A stack of three layers of electrons and holes

Fermions with the Coulomb interaction fill parallel planes, each with density 1/(πr_s²) and a neutralizing background in that plane, with no tunnelling. In Hartree units, we bound the ground-state energy per particle, ε, for d = 1, 2 and 4.

Layer | Height z | Charge | r_s | Flavours | Principal masses
1 | 0 | −1 | 3 | 2 | 1
2 | d | −1 | 3 | 4 | 1, 9
3 | 2d | 1 | 3 | 2 | 1, 2

Bounds on ε are rounded outwards (lower ones down, upper ones up). Gaps and the trial's gain come from the printed numbers.

A layer with ν flavours has kinetic energy at least t = 1/(ν m r_s²), and its Fermi sea has the exchange energy −8/(3π√ν r_s), with m the masses' geometric mean and exchange reduced by the ellipse. From above, each layer is independently a sea, a polarized sea or a crystal (a polarized determinant of Gaussians on a triangular lattice). Let x be its share of the particles.

Layer | Share x | t | Exchange | Best state | Kinetic | Potential
1 | 1/3 | 0.0556 | −0.200 | polarized | 0.1111 | −0.2829
2 | 1/3 | 0.00926 | −0.131 | crystal | 0.0777 | −0.3056
3 | 1/3 | 0.0393 | −0.199 | polarized | 0.0786 | −0.2808
So Σxt = 0.0347 and ε ≤ −0.200.

From below (Onsager, Lieb–Narnhofer), smear each charge of layer i, and its background, over a ball of radius Rᵢ, and let zᵢⱼ be the layers' distances. By Newton's theorem that can only lower repulsion, and leaves attraction alone if Rᵢ + Rⱼ ≤ zᵢⱼ. The smeared energy is positive, once the self-energies 3x/(5R) are added. A sheet's potential is −2πn|z|, so unsmearing the backgrounds costs xᵢ⟨|zᵢⱼ + h − h′| − zᵢⱼ⟩/r_s,j² for each ordered pair of layers, h and h′ being heights in their balls. Within a layer that's 18xR/(35r_s²). For hollow shells 3/5 and 18/35 become 1/2 and 2/3.

d = 1 | 1 | 2 | 3
R | 1.51 | 0.51 | 0.49
R/r_s | 0.50 | 0.17 | 0.16
self-energy | 0.1325 | 0.3922 | 0.4082
own background | 0.0288 | 0.0097 | 0.0093
Opposite charges about touch for 1–3 (1.51 + 0.49 ≤ 2) and 2–3 (0.51 + 0.49 ≤ 1). The overlap 1–2 (1.51 + 0.51 > 1) costs 0.0030. So ε ≥ 0.0347 − 0.9329 − 0.0478 − 0.0030, which certifies −0.949.

d = 2 | 1 | 2 | 3
R | 2.76 | 1 | 1
R/r_s | 0.92 | 0.33 | 0.33
self-energy | 0.0725 | 0.2000 | 0.2000
own background | 0.0526 | 0.0190 | 0.0190
Opposite charges about touch for 2–3 (1 + 1 ≤ 2). The overlap 1–2 (2.76 + 1 > 2) costs 0.0039. So ε ≥ 0.0347 − 0.4725 − 0.0906 − 0.0039, which certifies −0.533.

d = 4 | 1 | 2 | 3
R | 3.2 | 2 | 2
R/r_s | 1.1 | 0.67 | 0.67
self-energy | 0.0625 | 0.1000 | 0.1000
own background | 0.0610 | 0.0381 | 0.0381
Opposite charges about touch for 2–3 (2 + 2 ≤ 4). The overlap 1–2 (3.2 + 2 > 4) costs 0.0001. So ε ≥ 0.0347 − 0.2625 − 0.1372 − 0.0001, which certifies −0.366.

ε ≥ | d = 1 | d = 2 | d = 4
equal shells | −1.003 (R = 0.5) | −0.540 (R = 1) | −0.364 (R = 2)
unequal shells | −0.814 | −0.483 | −0.360
unequal balls | −0.949 | −0.533 | −0.366
best gap/0.235, the trial's gain over Σxt | 261% | 120% | 68%